Three lower bounds compared for a sech-type well on the line

A particle on the line has H = −d²/dx² + V with V = −8 sech²x − 10 sech⁴x (ħ²/2m = 1). E₀ is its lowest energy. Bound E₀ by a solvable potential, by a factorization and by Temple's inequality.

Bounds are rounded outwards (lower ones down, upper ones up), and energy variances are rounded up. Gaps, percentages and ratios of misses come from the rounded numbers as printed.

The ground state has no node, so work among even states. Put y = sech²x ∈ (0, 1], so that y′ = −2y tanh x, tanh²x = 1 − y and V = −8y − 10y².

The Pöschl–Teller potential V₀ = −154y/9 has levels eₙ = −(11/3 − 2n)² for n < 11/6, and a continuum from 0. Since
  V − V₀ + 8/9 = 8/9 + 82y/9 − 10y² = (1 − y)(8/9 + 10y) ≥ 0
min–max gives E₀ ≥ −121/9 − 8/9 = −43/3.

For real W(x), integrating ‖ψ′ + Wψ‖² by parts gives H = A†A + U, with A = d/dx + W and U = V + W′ − W². As A†A ≥ 0, E₀ ≥ inf U, and a number lies under U if the difference can be written with no negative term. With W = (a + by + ky²) tanh x, U = −a² + (a² − 2ab + a − 2b − 8)y + (2ab − 2ak − b² + 3b − 4k − 10)y² + (2ak + b² − 2bk + 5k)y³ + (2bk − k²)y⁴ + k²y⁵, and inf U is largest near a = 3.66, b = 0.967 and k = −0.0614. For W = (183/50 + 97y/100 − 3y²/50) tanh x,
  W′ = 43y/25 + 63y²/20 − 3y³/10 and W² = 33489/2500 − 7869y/1250 − 65987y²/10000 − 6181y³/10000 + 3y⁴/25 − 9y⁵/2500
  U = −33489/2500 + 19y/1250 − 2513y²/10000 + 3181y³/10000 − 3y⁴/25 + 9y⁵/2500
  U + 13431/1000 = (y − 5/6)²[y(1 − y)(69/625 − 9y/2500) + 19y/1250 + 3967/240000] + (4961/240000)(y − 71/66)² ≥ 0
so E₀ ≥ −13431/1000 = −13.431.

Let E₁ be the bottom of the rest of the spectrum in this sector. With the same comparison to V₀ = −154y/9, min–max gives E₁ ≥ −25/9 − 8/9 = −11/3. If E₁ ≥ ρ, then (H − E₀)(H − ρ) ≥ 0, so a state of mean energy η < ρ and variance σ² gives Temple's bounds η − σ²/(ρ − η) ≤ E₀ ≤ η.

For ψ = φ = (sech x)^(9/2), (H + 81/4)ψ = (67y/4 − 10y²)φ. Averaging over the normalized φ², ⟨yⁿ⁺¹⟩/⟨yⁿ⟩ = (2n + 9)/(2(n + 5)), so ⟨y⟩ = 9/10, ⟨y²⟩ = 33/40, ⟨y³⟩ = 429/560 and ⟨y⁴⟩ = 1287/1792. Then
  (ψ, (H + 81/4)ψ) = ⟨67y/4 − 10y²⟩ = 603/40 − 33/4 = 273/40
  ‖(H + 81/4)ψ‖² = ⟨4489y²/16 − 335y³ + 100y⁴⟩ = 148137/640 − 28743/112 + 32175/448 = 208989/4480
so η = −81/4 + 273/40 = −537/40 and σ² = 208989/4480 − (273/40)² < 0.0688. Thus E₀ ≥ −537/40 − 0.0688/(−11/3 + 537/40) > −13.4321.

So −13.4310 ≤ E₀ ≤ −13.4250, a gap of 0.13% of the zero-point energy (4.57). Numerically (uncertified) E₀ ≈ −13.42920. On the same scale the lower bounds −14.3334, −13.4310 and −13.4321 miss it by 20%, 0.039% and 0.063%, and the upper by 0.092%. Here the factorization comes 0.0029/0.0018 ≈ 1.6 times closer than Temple's inequality.